6 repelling beads joined by 6 springs

Classical beads a to f move in three dimensions. Each of the springs ab, ae, bc, cd, cf, de has the energy r²/2, and each of the 15 pairs of beads adds 1/r, r being their distance. Springs can cross. Enclose the lowest energy E₀.

Bounds are rounded outwards (lower ones down, upper ones up), the best c down, and energies in other dimensions up. Gaps come from the printed bounds.

For any w > 0, 1/r ≥ m(w) − wr²/2 with m = (3/2)w^(1/3), and equality at w = 1/r³. Giving each pair a weight w leaves Σ m(w) plus a quadratic form in the positions, with the matrix Ω = L − L(w), where L is the springs' graph Laplacian and L(w) that of the weights. So Ω ⪰ 0 proves E₀ ≥ Σ m(w).

Equal weights. The degrees are 2, 2, 3, 2, 2, 1, and det(λ − L) = λ(λ − 2)(λ² − 5λ + 3)(λ² − 5λ + 5). Its lowest nonzero root, 0.6972, must cover the eigenvalue 6w of L(w), so w = 0.1162 and E₀ ≥ 10.97.

Paths. There are 6, 7, 2 pairs at graph distances D = 1, 2, 3. Try w = c/D³. By Cauchy–Schwarz a pair's r² is at most D times the sum of r² along a shortest path, so it loads each spring there by c/D², shared equally among such paths. The loads, divided by c, are
bc cd: 1 + 3/4 + 1/9 = 1.8611
cf: 1 + 2/4 + 2/9 = 1.7222
ab de: 1 + 2/4 + 1/9 = 1.6111
ae: 1 + 2/4 = 1.5
Loads up to 1 keep Ω ⪰ 0, so c ≈ 0.5373. The unrounded c gives m ≈ 1.2195, 0.6097, 0.4065 and E₀ ≥ 12.39. Testing Ω directly allows c = 0.6222, for 13.01.

Free weights. E is convex in the Gram matrix of the beads, so its minimum in 5 dimensions is easy to find, and its unrounded distances give the best w, here rounded down.
pairs | D | r | w | m
ab de | 1 | 1.193 | 0.588 | 1.2567
ae | 1 | 1.166 | 0.63 | 1.2859
bc cd | 1 | 1.280 | 0.477 | 1.1720
cf | 1 | 1.210 | 0.564 | 1.2393
ac ce | 2 | 2.137 | 0.102 | 0.7008
ad be | 2 | 1.879 | 0.15 | 0.7970
bd | 2 | 1.807 | 0.169 | 0.8293
bf df | 2 | 2.301 | 0.0821 | 0.6519
af ef | 3 | 3.317 | 0.0273 | 0.4517
Ω has the diagonal 0.503, 0.534, 1.278, 0.534, 0.503, 0.217, and exact elimination finds only the positive pivots 0.503, 0.196, 0.273, 0.02, 0.0009. So E₀ ≥ 13.4147. Weights of 14 digits (<0.01 s) give 13.422186, and with the best of 150 descents in 3D,
13.422186 ≤ E₀ ≤ 13.422187.

Relative to the upper bound, the gap is 18% with equal weights, 7.7% with paths, 3.1% with the best c and under 0.0001% with free weights. The relaxed optimum spans 2 dimensions (numerically), with Σx² = 7.85, 2.31 along its principal axes. In a ground state the form ½ Σ Ω_ij x_i·x_j of the 14-digit weights can't exceed their gap, 1×10⁻⁶. Past its lowest 3, the eigenvalues of that Ω exceed 0.40, so the squared distances from a plane sum to at most 5×10⁻⁶. In 1D the best found is 15.400.